Inner projections for two electrons on a 3-sphere, with truncated Coulomb repulsion

Two electrons on the surface of a 3-sphere in ℝ⁴ have H = −½(∇₁² + ∇₂²) + V, with V = 8/(0.5 + r) along the chord r, for unit radius. E is the lowest level of symmetry ¹P°, whose states are functions of r times z₁ + z₂.

Bounds are rounded outwards (lower ones down, upper ones up). Gaps come from the printed numbers.

Write the state as f(r) times the free state with orbital momenta 0 and 1. On f, H = 3/2 + K + V, and means ⟨…⟩ have the weight r²(4 − r²)^(3/2) on [0, 2]. Here Krᵏ = ¼k(k + 6) rᵏ − k(k + 1) rᵏ⁻², so Kr² = −6 + 4r² and Kr³ = −12r + (27/4)r³. Its levels are 0, 4, 10, 18, … ⟨Krᵏ⟩ = 0 and ⟨r⟩ = μ = (128/35)/π ≈ 1.164105 give ⟨r²⟩ = 3/2, ⟨r³⟩ = (16/9)μ, ⟨r⁴⟩ = 3, ⟨r⁵⟩ = (128/33)μ, ⟨r⁶⟩ = 7 and ⟨r⁷⟩ = (4096/429)μ.

Schwarz's inequality gives V ≥ |g⟩⟨g|/⟨g²/V⟩ for any g. Choosing g = (K − ε)f makes this weaker repulsion solvable: it lifts as many of K's levels above ε as the quadratic form G = ⟨fg⟩ + ⟨g²/V⟩ has negative directions. Try f = 1, with Kf = 0 and 1/V = (0.5 + r)/8:
⟨(0.5 + r)f²⟩ = ⟨1/2 + r⟩ = 1/2 + μ.
So G ≈ 0.20801ε² − ε, negative from 0 to 4.807. K's next level is 4, so this proves only E − 3/2 ≥ 4.

At ε = 4.764, two levels must be lifted:
f = 1 − 0.5r² − 0.05r³
g = −1.764 + 0.6r + 0.382r² − 0.0993r³
⟨fg⟩ ≈ −0.3037
⟨g²/V⟩ ≈ 0.1065;
f = 1 + 0.92r² − 0.14r³
g = −10.284 + 1.68r − 0.70288r² − 0.27804r³
⟨fg⟩ ≈ ⟨−10.284 + 1.68r − 10.16416r² + 2.70732r³ − 0.8818496r⁴ − 0.1573936r⁵ + 0.0389256r⁶⟩ ≈ −21.0554
⟨g²/V⟩ ≈ ⟨6.610041 + 11.06044r − 3.239328r² + 2.36972r³ + 0.3921204r⁴ − 0.03059317r⁵ + 0.05368883r⁶ + 0.00966328r⁷⟩ ≈ 21.0522.
G ≈ [[−0.1972, −0.000253], [−0.000253, −0.0032]] is negative definite, so E − 3/2 ≥ 4.764. Bazley's projection on 1, 2, 4, 8 and 16 of K's eigenfunctions gives 4.000, 4.7618, 4.76482, 4.765611 and 4.7657019.

Building f from the first n of 1, r², r³, …, with Rayleigh–Ritz in the same, encloses E − 3/2. Gaps are relative to V's shift of this level, about 4.77.
n | lower | upper | gap | time
2 | 4.7618 | 4.7691 | 0.15% | 10 ms
3 | 4.7646 | 4.7661 | 0.031% | 10 ms
4 | 4.76550 | 4.76576 | 0.0055% | 20 ms
6 | 4.7657003 | 4.7657084 | 0.00017% | 20 ms
8 | 4.76570747 | 4.76570771 | 5.0×10⁻⁶% | 40 ms
12 | 4.76570769443 | 4.76570769461 | 3.8×10⁻⁹% | 70 ms
So 6.26570769443 ≤ E ≤ 6.26570769461.